Seven quantum particles joined as a network of 10 bonds: bounds from springs

Seven distinguishable particles of mass 1 move in the three-dimensional continuum at zero total momentum. They are bonded along 12, 14, 15, 16, 23, 26, 34, 36, 37, 45, and H = Σpᵢ²/2mᵢ + Σ_bonds v(r), with ħ = 1. Bound the ground-state energy E for v = −1/r and v = r⁶.

Bounds are rounded outwards (lower ones down, upper ones up), and the constants in their formulas in the safe direction; error margins can move even an exact value by one in its last digit. Percentages come from the printed numbers.

If the kinetic energy is at least Σap², with each p conjugate to its bond, then E is at least the sum of the lowest levels e(a) of ap² + v. The naive split divides each particle's 1/2m equally among its bonds. Any springs kr²/2 on the bonds give a split that wastes nothing: if their ground state has ⟨r²⟩ = (3/2)D on a bond, then a = kD²/2 and p = Σₗ⟨rₗ·r⟩pₗ/⟨r²⟩ (optimized Hall–Post). In the tables D, a and e are rounded down in turn, and sums count each bond of a row. For k = 1 the normal modes' z = ω² solve (z − 4)(z² − 6z + 7)(z³ − 10z² + 27z − 16) = 0, and are 0.823, 1.59, 3.32, 4, 4.41, 5.86, so Σω = ΣD ≈ 10.51.
bonds | naive a | D | a
12, 16 | 1/8 + 1/6 = 7/24 | 0.99871 | 0.49871
14 | 1/8 + 1/6 = 7/24 | 0.98274 | 0.48288
15 | 1/8 + 1/4 = 3/8 | 1.07898 | 0.58209
23, 36 | 1/6 + 1/8 = 7/24 | 0.99756 | 0.49756
26 | 1/6 + 1/6 = 1/3 | 0.99999 | 0.49999
34 | 1/8 + 1/6 = 7/24 | 1.05072 | 0.55200
37 | 1/8 + 1/2 = 5/8 | 1.30314 | 0.84908
45 | 1/6 + 1/4 = 5/12 | 1.10149 | 0.60664

For v = −1/r, scaling gives e(a) = −0.25/a. The best springs obey k ∝ 1/D^(3/2), solved by iteration (0.07 s) and rounded.
bond | naive e | e at k = 1 | tuned k | D | a | e
12 (×2) | −0.8572 | −0.5013 | 0.99 | 1.0151 | 0.5100 | −0.4902
14 | −0.8572 | −0.5178 | 0.94 | 1.0500 | 0.5181 | −0.4826
15 | −0.6667 | −0.4295 | 0.74 | 1.2317 | 0.5613 | −0.4454
23 (×2) | −0.8572 | −0.5025 | 0.96 | 1.0362 | 0.5153 | −0.4852
26 | −0.7500 | −0.5001 | 1 | 1.0063 | 0.5063 | −0.4938
34 | −0.8572 | −0.4529 | 0.82 | 1.1513 | 0.5434 | −0.4601
37 | −0.4000 | −0.2945 | 0.28 | 2.3505 | 0.7734 | −0.3233
45 | −0.6000 | −0.4122 | 0.7 | 1.2781 | 0.5717 | −0.4373
Summing over bonds gives E ≥ −7.5599 (naive), −4.6146 (k = 1) and −4.5933 (tuned k). Parabolas α + 0.0838 kr²/2 that touch v lie above it, so envelope theory gives Σα + (3/2)Σω ≤ −6.1232 + 14.1022 × √0.0838, and E ≤ −2.0408. A Gaussian with variances sD has ⟨H⟩ ≤ 3.5256/s − 7.4141/√s, so E ≤ −3.8978 at s = 0.904. Write it as exp(−ρ²/4s). Any function of this hyperradius ρ sees at most −0.78347∇² − 30.123/ρ in 18 dimensions, the operator that reproduces those terms, so E ≤ −4.0075.
Thus −4.5933 ≤ E ≤ −4.0075. Relative to the best upper bound, the three splits fall short by 89%, 15% and 15%, and the envelope misses by 49%. Tuning the springs closes 4% of the gap left at k = 1.

For v = r⁶, scaling gives e(a) ≥ 4.33859 a^(3/4). The best springs obey k ∝ D², solved by iteration (0.06 s) and rounded.
bond | naive e | e at k = 1 | tuned k | D | a | e
12 (×2) | 1.721 | 2.5747 | 0.76 | 1.14430 | 0.49758 | 2.5703
14 | 1.721 | 2.5132 | 0.73 | 1.12040 | 0.45818 | 2.4161
15 | 2.079 | 2.8912 | 0.83 | 1.19409 | 0.59172 | 2.9270
23 (×2) | 1.721 | 2.5702 | 0.75 | 1.14177 | 0.48886 | 2.5365
26 | 1.903 | 2.5797 | 0.76 | 1.14896 | 0.50164 | 2.5860
34 | 1.721 | 2.7784 | 0.8 | 1.18073 | 0.55764 | 2.7997
37 | 3.049 | 3.8376 | 1 | 1.31574 | 0.86558 | 3.8933
45 | 2.250 | 2.9822 | 0.85 | 1.21086 | 0.62312 | 3.0428
Summing over bonds gives E ≥ 19.607 (naive), 27.8721 (k = 1) and 27.8785 (tuned k). Parabolas α + 4.83 kr²/2 that touch v lie below it, so envelope theory gives Σα + (3/2)Σω ≥ −10.352 + 14.135 × √4.83, and E ≥ 20.712. A Gaussian with variances sD has ⟨H⟩ ≤ 3.5340/s + 1711.4 s³, so E ≤ 29.091 at s = 0.162. Functions of its hyperradius see at most −0.78534∇² + 0.21609 ρ⁶ in 18 dimensions, so E ≤ 28.740.
Thus 27.8785 ≤ E ≤ 28.740. Relative to the best upper bound, the three splits fall short by 32%, 3.0% and 3.0%, and the envelope misses by 28%. Tuning the springs closes under 1% of the gap left at k = 1.